Where the heavier nuclei go in He₂H₃⁶⁺ as a piece of the diamond lattice

Sites 1–5 are fixed at (0,2,1), (1,1,0), (2,0,1), (3,1,2) and (4,2,1), in units of 1.4/√3. Arrangement I has He on 1 and 2; II has He on 1 and 3; III has He on 1 and 4; IV has He on 1 and 5; V has He on 2 and 3; VI has He on 2 and 4. The other sites hold protons. An electron in ℝ³ has H = −½Δ − Σ Zᵢ/rᵢ in atomic units, Zᵢ being the 5 charges and rᵢ its distances to them. How do I, II, III, IV, V and VI rank by the ground energy E, and by E + U with the nuclear repulsion U?

Bounds are rounded outwards (lower ones down, upper ones up). Differences and the percentage come from the printed bounds.

First, each one's point group, its repulsion, and the upper bound from an atomic orbital exp(−Zᵢrᵢ) on the best site:
I (C₁): U = 8/1.4 + 5/√(15.68/3) + 4/√(21.56/3) + 2/√(31.36/3) is in [10.012013, 10.012014]. Site 2 feels the potential 3/1.4 + 1/2.29 + 1/2.68 ≈ 2.95, and gives E ≤ −4.92.
II (C₁): U = 7/1.4 + 7/√(15.68/3) + 3/√(21.56/3) + 2/√(31.36/3) is in [9.799522, 9.799523]. Site 3 feels the potential 2/1.4 + 3/2.29 ≈ 2.74, and gives E ≤ −4.71.
III (C₁): U = 7/1.4 + 5/√(15.68/3) + 5/√(21.56/3) + 2/√(31.36/3) is in [9.670751, 9.670752]. Site 4 feels the potential 2/1.4 + 1/2.29 + 2/2.68 ≈ 2.61, and gives E ≤ −4.59.
IV (C₂): U = 6/1.4 + 5/√(15.68/3) + 4/√(21.56/3) + 4/√(31.36/3) is in [9.202032, 9.202033]. Site 1 feels the potential 1/1.4 + 1/2.29 + 1/2.68 + 2/3.23 ≈ 2.14, and gives E ≤ −4.13.
V (C₁): U = 9/1.4 + 6/√(15.68/3) + 3/√(21.56/3) + 1/√(31.36/3) is in [10.481390, 10.481391]. Site 3 feels the potential 3/1.4 + 2/2.29 ≈ 3.02, and gives E ≤ −4.98.
VI (C₂): U = 8/1.4 + 6/√(15.68/3) + 4/√(21.56/3) + 1/√(31.36/3) is in [10.140127, 10.140128]. Site 2 feels the potential 2/1.4 + 2/2.29 + 1/2.68 ≈ 2.68, and gives E ≤ −4.65.

By Lieb's monotonicity theorem, E can't fall if none of the 10 distances shrinks. No matching of equal nuclei does that for any two of I, II, III, IV, V and VI.

Write E = −k²/2. Relative to −½Δ + k²/2, each k/rᵢ has the eigenvalue 1/n on the nth shell of Sturmians (hydrogen orbitals with exponent k) about its site. Raising these to 1/(N+1) past shell N can only strengthen the attraction, and dropping them only weaken it, so finite matrices enclose E (Birman–Schwinger). The table has these enclosures, and how many of the 15 pairs they order.
N | I | II | III | IV | V | VI | by E | by E+U | time
2 | [−6.95, −3.50] | [−6.79, −3.20] | [−6.78, −3.08] | [−6.75, −2.87] | [−6.96, −3.61] | [−6.80, −3.27] | 0 | 0 | 60 ms
4 | [−5.48, −4.62] | [−5.17, −4.42] | [−5.08, −4.24] | [−4.85, −3.93] | [−5.60, −4.88] | [−5.22, −4.51] | 1 | 0 | 0.1 s
6 | [−5.26, −5.01] | [−4.98, −4.77] | [−4.83, −4.59] | [−4.51, −4.24] | [−5.43, −5.24] | [−5.02, −4.82] | 10 | 7 | 0.4 s
9 | [−5.200, −5.126] | [−4.918, −4.852] | [−4.763, −4.685] | [−4.423, −4.337] | [−5.380, −5.317] | [−4.965, −4.901] | 14 | 12 | 4.8 s

N = 9 leaves open II/VI in E, and I/II, I/IV, II/III in E + U. The ground state is invariant under its point group, and the same shells give a floor ρ under the second invariant level. So an invariant Gaussian trial function with variance σ² has Temple's E ≥ ⟨H⟩ − σ²/(ρ − ⟨H⟩).
I: 565 functions (8.7 s) give E ≤ ⟨H⟩ ≤ −5.171702 and σ² ≤ 0.000239; with ρ = −4.2, E(I) ≥ −5.171702 − 0.000239/0.971702 ≥ −5.17195.
II: 565 functions (8.9 s) give E ≤ ⟨H⟩ ≤ −4.892073 and σ² ≤ 0.000138; with ρ = −4.35, E(II) ≥ −4.892073 − 0.000138/0.542073 ≥ −4.89233.
III: 565 functions (9.0 s) give E ≤ ⟨H⟩ ≤ −4.731989 and σ² ≤ 0.000157; with ρ = −4.36, E(III) ≥ −4.731989 − 0.000157/0.371989 ≥ −4.73242.
IV: 295 functions (5.1 s) give E ≤ ⟨H⟩ ≤ −4.386673 and σ² ≤ 0.000104; with ρ = −3.56, E(IV) ≥ −4.386673 − 0.000104/0.826673 ≥ −4.38680.
VI: 295 functions (5.0 s) give E ≤ ⟨H⟩ ≤ −4.9398728 and σ² ≤ 0.000142; with ρ = −3.32, E(VI) ≥ −4.9398728 − 0.000142/1.6198728 ≥ −4.939961.

With the best bounds above, the differences in E are I − V in [0.145, 0.209], VI − I in [0.23174, 0.23208], II − VI in [0.04754, 0.04789], III − II in [0.15965, 0.16035] and IV − III in [0.34518, 0.34575]. So V < I < VI < II < III < IV. The widest enclosure is 6.8% of the least difference between V and IV, 0.9302. Despite a smaller U, I binds the electron better than VI. The single orbitals wrongly put II below VI. The differences in E + U are I − IV in [0.02470, 0.02508], II − I in [0.06688, 0.06739], III − II in [0.03088, 0.03158], V − III in [0.162, 0.227] and VI − V in [0.035, 0.099]. So IV < I < II < III < V < VI. I beats II, I beats III, II beats III and V beats VI in spite of more repulsion.